Boundary terms in a cluster bound for the Hubbard model with correlated hopping on a chain with triangles, pentagons and four sites per cell at n = 5/4

Spin-½ electrons move on an infinite one-dimensional lattice with sites A, B, C and D in each cell. Each cell's bonds, with the far end's cell offset in brackets, are of four types:
  α: A–B
  β: A–D, B–D
  γ: A–B(1)
  δ: A–C(1), C–B(1)
Coordination numbers are 4 for A and B, and 2 for C and D.

  H = Σ_bonds [−t T_ij + κ(X_ij + X_ji)] + Σ_sites U d_i,

with T_ij = Σ_σ (c†_iσ c_jσ + h.c.), n_i = n_i↑ + n_i↓, d_i = n_i↑ n_i↓ and X_ij = Σ_σ (c†_iσ c_jσ + h.c.) n_i,−σ. Here t = 1, κ = 0.6 and U = 4. There are n = 5/4 electrons per site, or 5 per cell, and e is the ground-state energy per site.

Take the cluster A0 B0 C0 D0 B1, with sites numbered 1 to 5 in that order. Sites are named by position, so B1 is site B of cell 1. Which equalities between the means of equivalent operators raise its lower bound on e most, starting from equal weights?

Bounds are rounded outwards (lower ones down, upper ones up). Gaps and percentages come from the printed numbers.

Averaging a ground state over the lattice's symmetries keeps its energy and gives equivalent terms equal means. The equivalent sites are A ~ B. So if a cluster operator h has the same total coefficient, for each type of term, as one cell of H − μ Σ n_i, then 4e − 5μ = ⟨h⟩, which is at least the lowest level λ of h over all sectors of particle number and Sᶻ. Each bound has its own best μ, and a cluster's means refer to a mixture of the lowest states of h with the right density. The cluster has the bonds α 12, β 14 24, γ 15, δ 35. Equal weights give
  h = −(T_12 + T_14 + T_15 + T_24) − 2 T_35 + (8/3)(d_1 + d_2 + d_5) + 4(d_3 + d_4) + 0.6(X_12 + X_14 + X_15 + X_21 + X_24 + X_41 + X_42 + X_51) + 1.2(X_35 + X_53) − μ[(2/3)(n_1 + n_2 + n_5) + (n_3 + n_4)],
and e ≥ 0.6426 at μ ≈ 4.27. The largest sector has 100 states. Some of the means that should agree are (uncertified)
  d_1 0.331, d_2 0.330, d_5 0.116;
  X_12 −0.210, X_21 −0.194;
  T_14 −0.172, T_24 −0.208;
  X_14 −0.432, X_24 −0.468;
  X_41 −0.328, X_42 −0.371;
  X_15 −0.007, X_51 −0.080;
  n_1 1.288, n_2 1.297, n_5 1.013.

Upper bounds come from trial states. Uncorrelated sites, filled at random so as to minimize just the on-site terms, have energy 1. A Hartree–Fock state in a tripled cell (local spins up to 0.49, a net spin of 0.13 per site, densities that differ by up to 0.34 on equivalent sites) gives e ≤ 0.8785. Matrix-product states of bond dimension 16, 40 and 100 give e ≤ 0.7922, 0.7890 and 0.7869. A gap is the distance from a lower bound to 0.7869, relative to the energy 1 − 0.7869 = 0.2131 gained over the uncorrelated sites.

If operators F and G are equivalent in the lattice, a multiple of F − G may be added to h, and the best one forces ⟨F⟩ = ⟨G⟩. We write S_i for the spin at i, Y_ij = Σ_σ (c†_iσ c_jσ + h.c.)(n_i,−σ − n_j,−σ)² and R_kij = c†_k↑ c†_k↓ (c_i↓ c_j↑ + c_j↓ c_i↑) + h.c. For the five types of operator whose means disagree most, among simple ones on up to three orbitals, imposing just the most violated relation gives
  n_2 − n_5, with mean 0.284: e ≥ 0.6532;
  d_1 − d_5, with mean 0.215: e ≥ 0.6516;
  n_5 d_1 − n_1 d_5, with mean 0.183: e ≥ 0.6505;
  X_32 − X_31, with mean 0.175: e ≥ 0.6444;
  n_1 T_23 − n_2 T_13, with mean 0.123: e ≥ 0.6431.
Each step below makes such trials and keeps the best, reoptimizing all coefficients. An arrow is a translation, and ~ another symmetry.
step | F | G | their sites | ⟨F⟩, ⟨G⟩ before | both after | lower bound | its rise as a share of the starting gap
1 | n_2 | n_5 | B0 → B1 | 1.297, 1.013 | 1.134 | 0.6532 | 7.3%
2 | n_2 S_1·S_4 | n_1 S_2·S_4 | B0 A0 D0 ~ A0 B0 D0 | −0.207, −0.525 | −0.345 | 0.6625 | 6.4%
3 | Y_13 | Y_23 | A0 C0 ~ B0 C0 | 0.086, −0.122 | 0.005 | 0.6672 | 3.3%
4 | X_12 | X_21 | A0 B0 ~ B0 A0 | 0.023, −0.093 | −0.038 | 0.6687 | 1.0%
5 | n_1 T_34 | n_2 T_34 | A0 C0 D0 ~ B0 C0 D0 | 0.041, −0.011 | 0.011 | 0.6694 | 0.5%
6 | n_1 T_23 | n_2 T_13 | A0 B0 C0 ~ B0 A0 C0 | 0.026, −0.077 | −0.029 | 0.6699 | 0.3%
7 | R_134 | R_234 | A0 C0 D0 ~ B0 C0 D0 | 0.044, 0.016 | 0.032 | 0.6708 | 0.6%
8 | X_31 | X_32 | C0 A0 ~ C0 B0 | −0.061, −0.085 | −0.074 | 0.6711 | 0.2%
9 | d_4 S_2·S_3 | d_4 S_1·S_3 | D0 B0 C0 ~ D0 A0 C0 | 0.010, −0.010 | 0.000 | 0.6712 | 0.1%

Steps 2, 3, 5, 6, 7, 8 and 9 bring in operators that h did not contain. Rounded to three decimals, the final certificate, at μ = 3.85, adds to h
  0.552(n_2 − n_5) + 0.172(n_2 S_1·S_4 − n_1 S_2·S_4) + 0.265(Y_13 − Y_23) + 0.108(X_12 − X_21) + 0.143(n_1 T_34 − n_2 T_34) + 0.151(n_1 T_23 − n_2 T_13) + 0.288(R_134 − R_234) + 0.119(X_31 − X_32) + 0.039(d_4 S_2·S_3 − d_4 S_1·S_3).
With 0, 1, 2, … electrons the lowest levels are about 0.00, −5.75, −10.69, −13.83, −15.84, −16.550, −16.565, −16.565, −16.25, −15.64, −14.80. The proved minimum gives e ≥ [−16.5654 + 3.85 × 5]/4 ≥ 0.6711. A separate certificate, not shown, has less rounded coefficients, and its own minimum over all particle numbers gives 0.6712.

Optimizing the weights of H's terms imposes 9 relations and gives 0.6663. Whole families, with P_ij = c†_i↑ c†_i↓ c_j↓ c_j↑ + h.c. and S_ij = ½ c†_i σ c_j + h.c. (σ being the Pauli matrices), add to that:
family | more relations | lower bound | share of that gap closed
+ Y_ij | 2 | 0.6705 | 3.5%
+ S_k·S_ij | 5 | 0.6678 | 1.2%
+ X_ij | 2 | 0.6676 | 1.1%
+ d_k T_ij | 5 | 0.6673 | 0.8%
+ n_k T_ij | 5 | 0.6673 | 0.8%
+ n_k S_i·S_j | 5 | 0.6670 | 0.6%
+ S_i·S_j | 2 | 0.6670 | 0.6%
+ R_kij | 5 | 0.6669 | 0.5%
+ d_k S_i·S_j | 5 | 0.6668 | 0.4%
+ n_i d_j | 6 | 0.6667 | 0.3%
+ P_ij | 2 | 0.6666 | 0.2%
+ n_i n_j | 2 | 0.6665 | 0.2%
+ d_i d_j | 2 | 0.6665 | 0.2%
+ the families on up to two orbitals together | 19 | 0.6728 | 5.4%
+ the families on up to three orbitals together | 50 | 0.6737 | 6.1%
The first eight families' largest mismatches at the optimized weights are Y_13 0.091 against Y_23 −0.152; S_2·S_34 0.050 against S_1·S_34 −0.031; X_32 0.009 against X_31 −0.104; d_4 T_13 −0.009 against d_4 T_23 −0.069; n_4 T_13 −0.051 against n_4 T_23 −0.129; n_4 S_1·S_3 −0.006 against n_4 S_2·S_3 −0.066; S_1·S_3 −0.019 against S_2·S_3 −0.047; R_123 0.012 against R_213 −0.015.
The families T_ij and n_k n_i n_j, with two relations in all, gain next to nothing alone and have no row. The last row took 3 s from a warm start, and the nine chosen relations reach 92% of its gain over their starting point.

The gap 0.1132 of the best bound splits among the terms of H by the difference of their uncertified means:
term | coefficient per site | mean in the bound | in the best trial state | part of the gap
d_i on A and B | 2 | 0.2753 | 0.3149 | 0.079
d_i on C | 1 | 0.11406 | 0.11413 | 0.00007
d_i on D | 1 | 0.4867 | 0.3326 | −0.154
T_ij on α bonds | −0.25 | 0.3682 | −0.1087 | 0.119
X_ij on α bonds | 0.3 | −0.0347 | −0.2920 | −0.077
T_ij on β bonds | −0.5 | −0.1726 | −0.1296 | −0.022
X_ij on β bonds with i on A and B | 0.3 | −0.4457 | −0.3467 | 0.030
X_ij on β bonds with i on D | 0.3 | −0.3088 | −0.3130 | −0.001
T_ij on γ bonds | −0.25 | −0.0052 | −0.0572 | 0.013
X_ij on γ bonds | 0.3 | −0.0793 | −0.1344 | −0.017
T_ij on δ bonds | −0.5 | 0.7089 | −0.0221 | 0.366
X_ij on δ bonds with i on A and B | 0.3 | 0.2377 | −0.1474 | −0.116
X_ij on δ bonds with i on C | 0.3 | 0.2351 | −0.1226 | −0.107

Result: 0.6737 ≤ e ≤ 0.7869, a gap of 53%. The lower bound comes from adding the families on up to three orbitals together, by a separate certificate that is not shown. The best mean-field energy found, 0.8785, is too high by 0.0916 to 0.2048.